Lehmann's bounds on two ¹Σg⁺ levels of two electrons on four charges 1/2 (line, R = 3 bohr)

Two electrons move in the continuum around fixed point charges: X(1), X(2), X(3) and X(4) lie on a line in that order, with spacing R, where R = 3. In atomic units Ĥ = h₁ + h₂ + 1/r₁₂, with h = −∇²/2 − (1/2)/r_X(1) − (1/2)/r_X(2) − (1/2)/r_X(3) − (1/2)/r_X(4). Energies omit the Coulomb energy among the centres, 3·(1/4)/3 + 2·(1/4)/6 + (1/4)/9 ≈ 0.361. The point group is D∞h, of whose rotations about the z axis only multiples of 45° are used to sort the states. In the sector ¹Σg⁺ (totally symmetric), the levels are E₀ ≤ E₁ ≤ …, with each multiplet counted once. Enclose the lowest few together.

Energy bounds are rounded outwards (lower ones and ρ down, upper ones up), and certified gaps are rounded up. The height above E₀ and its percentage come from the printed bounds.

The states of h below −0.09 are counted by the eigenvalues above 1 of its Birman–Schwinger kernel. Expanding that in 1540 Sturmians, with a bound on the rest, shows that eigenvalue number 32 is at most 0.98, so there are only 31: 6×σg + 5×σu + 4×πu + 2×πg + 2×δg + δu + φu. Gaussian orbitals |i⟩ approximate those, and σg + πg + σu more allow for correlation. Bounds on their residuals prove h ≥ Σ eᵢ|i⟩⟨i| − 0.09(1 − P), where P projects on all 35. These are the main ones used below, with their radius about the centre of charge, their mean inverse distance from each kind of centre (which shows where they sit) and their e:

orbital | √⟨r²⟩ | ⟨1/r_X(1)⟩ | ⟨1/r_X(2)⟩ | e
1σg | 2.86 | 0.26 | 0.49 | −0.5530
1σu | 4.11 | 0.34 | 0.36 | −0.4489
2σg | 5.09 | 0.34 | 0.28 | −0.3322
3σg | 6.5 | 0.16 | 0.20 | −0.2249
2σu | 6.5 | 0.23 | 0.28 | −0.2246
4σg | 10 | 0.14 | 0.14 | −0.1531
5σg | 12 | 0.10 | 0.11 | −0.1254

Without repulsion a configuration has its bare energy, the sum of its e. A state with an electron outside P is only known to lie above −0.5530 − 0.09 = −0.6430, a ceiling on every bound from these orbitals. Bazley's projection restores part of the repulsion: by Cauchy–Schwarz, 1/r₁₂ is at least the operator that is (Q r₁₂ Q)⁻¹ on a set Q of configurations and 0 elsewhere, so that replacement lowers every level.

Alone in Q, a configuration is lifted by 1/⟨r₁₂⟩, which is less than its true ⟨1/r₁₂⟩, while the others stay at their bare energies. The lowest few are:

sector | configuration | bare | ⟨r₁₂⟩ | bare + 1/⟨r₁₂⟩ | ⟨1/r₁₂⟩
¹Σg⁺ | (1σg)² | −0.5530 − 0.5530 = −1.1060 | 3.658 | −0.83 | 0.364
¹Σg⁺ | (1σu)² | −0.4489 − 0.4489 = −0.8978 | 5.150 | −0.70 | 0.287
¹Σg⁺ | 1σg 2σg | −0.5530 − 0.3322 = −0.8852 | 5.141 | −0.69 | 0.292
¹Σg⁺ | 1σg 3σg | −0.5530 − 0.2249 = −0.7779 | 6.627 | −0.63 | 0.193
¹Σg⁺ | 1σg 4σg | −0.5530 − 0.1531 = −0.7061 | 9.912 | −0.61 | 0.137
¹Σg⁺ | 1σg 5σg | −0.5530 − 0.1254 = −0.6784 | 11.58 | −0.59 | 0.112
¹Σg⁺ | 1σu 2σu | −0.4489 − 0.2246 = −0.6735 | 6.621 | −0.52 | 0.249

That projection supplies a ρ ≤ Eₙ. Take the lowest n Ritz functions ψ of K correlated Gaussians, with upper bounds λ and residuals r = (Ĥ − λ)ψ. If their matrix of (Ĥ − x)(Ĥ − ρ) has k negative eigenvalues, then at least k levels lie between x and ρ, so Eₙ₋ₖ > x. That is Lehmann's bound. Even with half its kinetic energy, h is certified to stay above −0.73. So with T the electrons' kinetic energy and any s > 0, Ĥ + c ≥ (T + s)/2 for c = 1.46 + s/2. Dividing the product by Ĥ + c gives a weighted bound, in which (ρ + c)μ takes the place of ‖r‖² when x is near λ, for a certified μ ≥ 2⟨r|(T + s)⁻¹|r⟩. For comparison, "one by one" estimates the gap from applying that to single functions from the top down, each taking as its ρ the better of the result for the level above and Bazley's bound on it.

¹Σg⁺ has 7·8/2 (σg⊗σg) + 6·7/2 (σu⊗σu) + 4·5/2 (πu⊗πu) + 3·4/2 (πg⊗πg) + 2·3/2 (δg⊗δg) + 1·2/2 (δu⊗δu) + 1·2/2 (φu⊗φu) = 70 configurations. With Q made from the lowest orbitals:

orbitals | size of Q | E₀ ≥ | E₁ ≥ | E₂ ≥
1 | 1 | −0.8978 | −0.8852 | −0.8327
2 | 2 | −0.8852 | −0.8388 | −0.7779
3 | 4 | −0.8430 | −0.7779 | −0.7061
5 | 5 | −0.8419 | −0.7779 | −0.7061
7 | 10 | −0.8413 | −0.7061 | −0.6918
12 | 15 | −0.8412 | −0.7061 | −0.6913
18 | 29 | −0.8407 | −0.6910 | −0.6454
31 | 54 | −0.8404 | −0.6904 | ceiling
32 | 61 | −0.8398 | −0.6902 | ceiling
35 | 70 | −0.8396 | −0.6893 | ceiling

Take n = 2, ρ = −0.643, s = 0.5 and c = 1.71. In brackets is each Ritz value's gap to its weighted lower bound, with both rounded outwards:

K | λ₀ | λ₁ | seconds
8 | −0.829 (0.181) | −0.674 (0.226) | 0.3
16 | −0.8348 (0.0213) | −0.6807 (0.1249) | 0.5
32 | −0.8360 (0.0049) | −0.6828 (0.0265) | 1.3
64 | −0.83639 (0.00072) | −0.6833 (0.0049) | 3.1
128 | −0.836441 (0.000088) | −0.68340 (0.00053) | 12
256 | −0.8364465 (0.0000086) | −0.683416 (0.000059) | 47

At K = 256, the certified gaps compare with the estimates from the matrix's diagonal alone:

level | ‖r‖²/(ρ − λ) | unweighted gap | μ(ρ + c)/(ρ − λ) | weighted gap | one by one
E₀ | 0.00178/0.1934465 ≈ 0.0092 | 0.0093 | 1.54×10⁻⁶·1.067/0.1934465 ≈ 8.5×10⁻⁶ | 0.0000086 | 1.0×10⁻⁵
E₁ | 0.00157/0.040416 ≈ 0.039 | 0.039 | 2.18×10⁻⁶·1.067/0.040416 ≈ 5.8×10⁻⁵ | 0.000059 | 5.8×10⁻⁵

level | leading configurations (uncertified) | best enclosure | height above E₀
E₀ | (1σg)² 68%, (1σu)² 15% | [−0.8364551, −0.8364465] | —
E₁ | (1σu)² 34%, 1σg 2σg 18% | [−0.683475, −0.683416] | [0.1529715, 0.1530391] (±0.022%)